Closed walks for free fermions on an infinite decorated chain of four sites per cell

Each site has one fermion mode, and the number of particles is free. H is the sum of h over all shifts of the site numbers by multiples of 4. Enclose the ground-state energy per cell, e₀, for
  (a) h = (−c₁†c₂ − c₁†c₃ − c₁†c₆ − c₂†c₃ − c₂†c₇ − c₃†c₄ − c₃†c₆ − c₄†c₅ + h.c.) − c₁†c₁ + c₂†c₂ + c₃†c₃ − c₄†c₄
  (b) h = (−c₁†c₂ − 3c₁†c₃ − c₁†c₆ − c₂†c₃ − c₂†c₇ − 2c₃†c₄ − 2c₃†c₆ − 3c₄†c₅ + h.c.)
  (c) h = (−c₁†c₂ − 2c₁†c₃ − 2c₁†c₆ − c₂†c₃ − c₂†c₇ − 2c₃†c₄ + c₃†c₆ + c₄†c₅ + h.c.) + c₁†c₁ + 2c₄†c₄

Bounds, including intermediate ones, are rounded outwards (lower ones down, upper ones up). Percentages come from the rounded numbers as printed.

(a) Let T be the one-particle matrix, with traces per cell. Filling its negative levels gives e₀ = (tr T − S)/2, with S = tr |T|. S is bounded through the traces of powers of T, which are sums over closed walks. Here tr T = 0. Applied to each site's unit vector, T, T² and T³ give the nonzero amplitudes (with × marking repeats)
  site 1: {−1 ×5}, {1 ×7, 2 ×4, 5}, {−11 ×2, −10, −9, −7, −5 ×2, −4 ×3, −3, −2 ×2, −1 ×7}
  site 2: {−1 ×5, 1}, {−2, −1 ×2, 1 ×8, 2, 3 ×2, 6}, {−15, −14 ×2, −11, −10, −5, −4 ×3, −2 ×3, −1 ×4, 1, 2 ×2, 4 ×2, 8}
  site 3: {−1 ×5, 1}, {−2, −1 ×2, 1 ×4, 2 ×5, 6}, {−15, −14 ×2, −8, −7, −5 ×2, −4, −3 ×2, −2, −1 ×6, 2 ×4, 8}
  site 4: {−1 ×3}, {1 ×5, 2 ×2, 3}, {−9, −8, −5 ×2, −4, −3, −2 ×4, −1 ×7, 1}
Their squared norms add up to tr T² = 5 + 6 + 6 + 3 = 20, tr T⁴ = 48 + 72 + 66 + 22 = 208 and tr T⁶ = 594 + 1032 + 904 + 244 = 2774. By Hölder's inequality, √((tr T²)³/tr T⁴) ≤ S ≤ √(n tr T²) for n sites. That is √(20³/208) ≤ S ≤ √(4·20), or 6.2017 ≤ S ≤ 8.9443.

By the rows' sums of absolute values, every level has a size x between 0 and 6. Sum over the levels a polynomial that is nonnegative there, and whose only odd power is x:
  (x − 2)²(6 − x)(x + 10) = −x⁴ + 72x² − 256x + 240, so S ≤ (−208 + 72·20 + 240·4)/256 = 137/16 = 8.5625
  (x² − 5x + 5)²(x² + 10x + 30) = x⁶ − 35x⁴ + 575x² − 1250x + 750, so S ≤ (2774 − 35·208 + 575·20 + 750·4)/1250 = 7.9952
  x(x − 3)²(6 − x)(2x² + 24x + 81) = −2x⁶ + 117x⁴ − 2349x² + 4374x, so S ≥ (2·2774 − 117·208 + 2349·20)/4374 ≥ 6.4453
Finally, e₀ = −S/2.

Hence −3.9976 ≤ e₀ ≤ −3.2226, a gap of 24% of the upper bound's depth below the spectrum's mean (at 0). A grid of wavevectors gives −3.880 (uncertified).

(b) Here tr T = 0. Applied to each site's unit vector, T, T² and T³ give the nonzero amplitudes
  site 1: {−3 ×2, −1 ×2}, {1 ×3, 2, 3 ×3, 6 ×2, 8, 20}, {−90, −76, −42, −30 ×3, −18, −12 ×3, −9, −8, −6 ×3, −4, −3 ×3, −2 ×2}
  site 2: {−2, −1 ×4}, {2 ×4, 3 ×5, 4 ×2, 6, 7, 8}, {−54, −42, −33, −30, −29, −18 ×2, −16, −15 ×2, −12 ×3, −8, −6 ×2, −4, −3 ×2, −2 ×2}
  site 3: {−3, −2 ×2, −1 ×2}, {1, 2 ×3, 3 ×5, 8, 9, 19}, {−90, −62, −54, −33, −30 ×2, −29, −18, −16, −15, −12 ×2, −10, −6 ×4, −4 ×2, −3 ×3, −2}
  site 4: {−3, −2}, {2 ×2, 3, 6, 7, 9, 13}, {−76, −62, −18 ×3, −15 ×3, −10, −9, −6, −4 ×2, −3 ×2, −2}
So tr T² = 20 + 8 + 19 + 13 = 60, tr T⁴ = 570 + 242 + 564 + 352 = 1728 and tr T⁶ = 19400 + 9474 + 19990 + 11538 = 60402. By Hölder's inequality, √(60³/1728) ≤ S ≤ √(4·60), or 11.1803 ≤ S ≤ 15.4920.

Now x ≤ 9:
  (2x − 7)²(9 − x)(x + 16) = −4x⁴ + 723x² − 4375x + 7056, so S ≤ (−4·1728 + 723·60 + 7056·4)/4375 ≤ 14.7868
  (x² − 8x + 13)²(x² + 16x + 77) = x⁶ − 89x⁴ + 3771x² − 13312x + 13013, so S ≤ (60402 − 89·1728 + 3771·60 + 13013·4)/13312 ≤ 13.8914
Finally, e₀ = −S/2.

Hence −6.9457 ≤ e₀ ≤ −5.5901, a gap of 24% of the upper bound's depth below the spectrum's mean (at 0). A grid of wavevectors gives −6.516.

(c) Here tr T = 3. Applied to each site's unit vector, T, T² and T³ give the nonzero amplitudes
  site 1: {−2 ×2, −1, 1 ×2}, {−4, −3 ×2, 1, 2 ×4, 3 ×2, 4, 11}, {−37, −32, −18, −11, −6, −4 ×3, −3, −1, 2 ×3, 3, 4 ×4, 16, 23, 27}
  site 2: {−2, −1 ×3, 1}, {−4, −3, −2, −1 ×2, 1, 2 ×6, 4, 8}, {−32, −19, −18, −14, −13, −8, −4 ×2, −3, −2 ×2, −1 ×2, 1, 2 ×2, 3, 4 ×2, 7, 9, 21}
  site 3: {−2 ×2, −1 ×2, 1}, {−4, −3 ×2, −2, −1 ×2, 2 ×2, 3, 4, 11}, {−37, −33, −19, −14, −11, −7, −4 ×2, −1 ×3, 1, 2 ×3, 4, 5, 7, 16, 21}
  site 4: {−2, 1, 2}, {−4, −3, −2 ×2, 2 ×2, 3, 4, 9}, {−33, −13, −8, −7, −6, −4, 2 ×4, 4 ×3, 5, 16, 23, 29}
So tr T² = 11 + 8 + 11 + 9 = 39, tr T⁴ = 206 + 136 + 194 + 147 = 683 and tr T⁶ = 4531 + 2810 + 4020 + 3138 = 14499. By Hölder's inequality, √(39³/683) ≤ S ≤ √(4·39), or 9.3193 ≤ S ≤ 12.4900.

Now x ≤ 7:
  (x − 3)²(7 − x)(x + 13) = −x⁴ + 118x² − 600x + 819, so S ≤ (−683 + 118·39 + 819·4)/600 = 1439/120 ≤ 11.9917
  (x² − 7x + 10)²(x² + 14x + 59) = x⁶ − 68x⁴ + 2211x² − 6860x + 5900, so S ≤ (14499 − 68·683 + 2211·39 + 5900·4)/6860 ≤ 11.3534
Finally, e₀ = (3 − S)/2.

Hence −4.1767 ≤ e₀ ≤ −3.1596, a gap of 22% of the upper bound's depth below the spectrum's mean (at 3/2). A grid of wavevectors gives −3.936.